Testing nine moments of two boson modes

The a are boson annihilation operators. Does any state have these means?
  (a) ⟨a₁²⟩ = 0.4, ⟨a₁a₂⟩ = −0.2, ⟨a₁†a₁⟩ = 0.6, ⟨a₂†a₁⟩ = 0, ⟨a₂†a₂⟩ = 0.5, ⟨a₂†a₁²⟩ = 0, ⟨a₂†²a₁⟩ = 0.2, ⟨a₁†a₁a₂⟩ = 0.1, ⟨a₁†a₂†a₁a₂⟩ = 0.1
  (b) ⟨a₁²⟩ = 0, ⟨a₁a₂⟩ = −0.15, ⟨a₁†a₁⟩ = 0.5, ⟨a₂†a₁⟩ = 0.15, ⟨a₂†a₂⟩ = 0.9, ⟨a₂†a₁²⟩ = 0, ⟨a₂†²a₁⟩ = 0, ⟨a₁†a₁a₂⟩ = 0.15, ⟨a₁†a₂†a₁a₂⟩ = 0.45
  (c) ⟨a₁²⟩ = −0.1, ⟨a₁a₂⟩ = −0.2, ⟨a₁†a₁⟩ = 0.8, ⟨a₂†a₁⟩ = −0.4, ⟨a₂†a₂⟩ = 0.4, ⟨a₂†a₁²⟩ = 0, ⟨a₂†²a₁⟩ = −0.5, ⟨a₁†a₁a₂⟩ = 0, ⟨a₁†a₂†a₁a₂⟩ = 0.5
  (d) ⟨a₁²⟩ = 0, ⟨a₁a₂⟩ = 0, ⟨a₁†a₁⟩ = 0.45, ⟨a₂†a₁⟩ = −0.5, ⟨a₂†a₂⟩ = 0.7, ⟨a₂†a₁²⟩ = 0.6, ⟨a₂†²a₁⟩ = 0, ⟨a₁†a₁a₂⟩ = 0.2, ⟨a₁†a₂†a₁a₂⟩ = 0.05

(a) For A = x₁·a₁† + x₂·a₁ + x₃·a₂ + x₄·a₂†a₁ with real x, every state has ⟨A†A⟩ = xᵀMx ≥ 0. Here Mᵢⱼ is the real part of ⟨Oᵢ†Oⱼ⟩, for the operators O in A. The given means are real, so the adjoint of each operator has the same mean:
  M₁₁ = 1 + ⟨a₁†a₁⟩; M₁₂ = ⟨a₁²⟩; M₁₃ = ⟨a₁a₂⟩; M₁₄ = ⟨a₂†a₁²⟩
  M₂₂ = ⟨a₁†a₁⟩; M₂₃ = ⟨a₂†a₁⟩; M₂₄ = ⟨a₁†a₁a₂⟩
  M₃₃ = ⟨a₂†a₂⟩; M₃₄ = ⟨a₂†²a₁⟩
  M₄₄ = ⟨a₁†a₁⟩ + ⟨a₁†a₂†a₁a₂⟩
With the given numbers, M = [[1.6, 0.4, −0.2, 0], [0.4, 0.6, 0, 0.1], [−0.2, 0, 0.5, 0.2], [0, 0.1, 0.2, 0.7]]. No principal 2 × 2 minor is negative. Completing squares,
  10xᵀMx = (1/5)(−2x₁ + 5x₃ + 2x₄)² + (1/6)(4x₁ + 6x₂ + x₄)² + (1/705)(94x₁ + x₄)² + (567/94)x₄².

No square has a negative coefficient, which proves nothing by itself. But the means are those of (2 − a₁† − a₁†a₂† + a₁†² − a₂†²)|0⟩, of squared norm 10.

(b) With the given numbers, M = [[1.5, 0, −0.15, 0], [0, 0.5, 0.15, 0.15], [−0.15, 0.15, 0.9, 0], [0, 0.15, 0, 0.95]]. Completing squares,
  20xᵀMx = (3/10)(10x₁ − x₃)² + (1/19)(3x₂ + 19x₄)² + (3/590)(10x₂ + 59x₃)² + (10109/1121)x₂².

The means pass, and are those of (−1 + a₁† + 3a₂† + 3a₁†a₂†)|0⟩, of squared norm 20.

(c) With the given numbers, M = [[1.8, −0.1, −0.2, 0], [−0.1, 0.8, −0.4, 0], [−0.2, −0.4, 0.4, −0.5], [0, 0, −0.5, 1.3]]. Completing squares,
  10xᵀMx = (1/13)(−5x₃ + 13x₄)² + (1/8)(−x₁ + 8x₂ − 4x₃)² + (1/52)(−65x₁ + 2x₃)² − (507/8)x₁².

The squared forms are independent, so a negative coefficient makes xᵀMx negative for some x, and no state has these means. For example, A = 3a₁ + a₁† + 5a₂ + 2a₂†a₁ demands 1 + 10⟨a₁a₂⟩ + 30⟨a₂†a₁⟩ + 6⟨a₁²⟩ + 14⟨a₁†a₁⟩ + 25⟨a₂†a₂⟩ + 20⟨a₂†²a₁⟩ + 4⟨a₂†a₁²⟩ + 12⟨a₁†a₁a₂⟩ + 4⟨a₁†a₂†a₁a₂⟩ ≥ 0, but 1 + 10·(−0.2) + 30·(−0.4) + 6·(−0.1) + 14·0.8 + 25·0.4 + 20·(−0.5) + 4·0.5 = −0.4.

(d) With the given numbers, M = [[1.45, 0, 0, 0.6], [0, 0.45, −0.5, 0.2], [0, −0.5, 0.7, 0], [0.6, 0.2, 0, 0.5]]. Completing squares,
  20xᵀMx = (2/7)(−5x₂ + 7x₃)² + (1/91)(13x₂ + 28x₄)² + (2/13)(26x₁ + 3x₄)² − 75x₁².

No state has these means: A = 3a₁ + a₁† + 2a₂ − 2a₂†a₁ demands 1 + 4⟨a₁a₂⟩ + 12⟨a₂†a₁⟩ + 6⟨a₁²⟩ + 14⟨a₁†a₁⟩ + 4⟨a₂†a₂⟩ − 8⟨a₂†²a₁⟩ − 4⟨a₂†a₁²⟩ − 12⟨a₁†a₁a₂⟩ + 4⟨a₁†a₂†a₁a₂⟩ ≥ 0, but 1 + 12·(−0.5) + 14·0.45 + 4·0.7 − 4·0.6 − 12·0.2 + 4·0.05 = −0.5.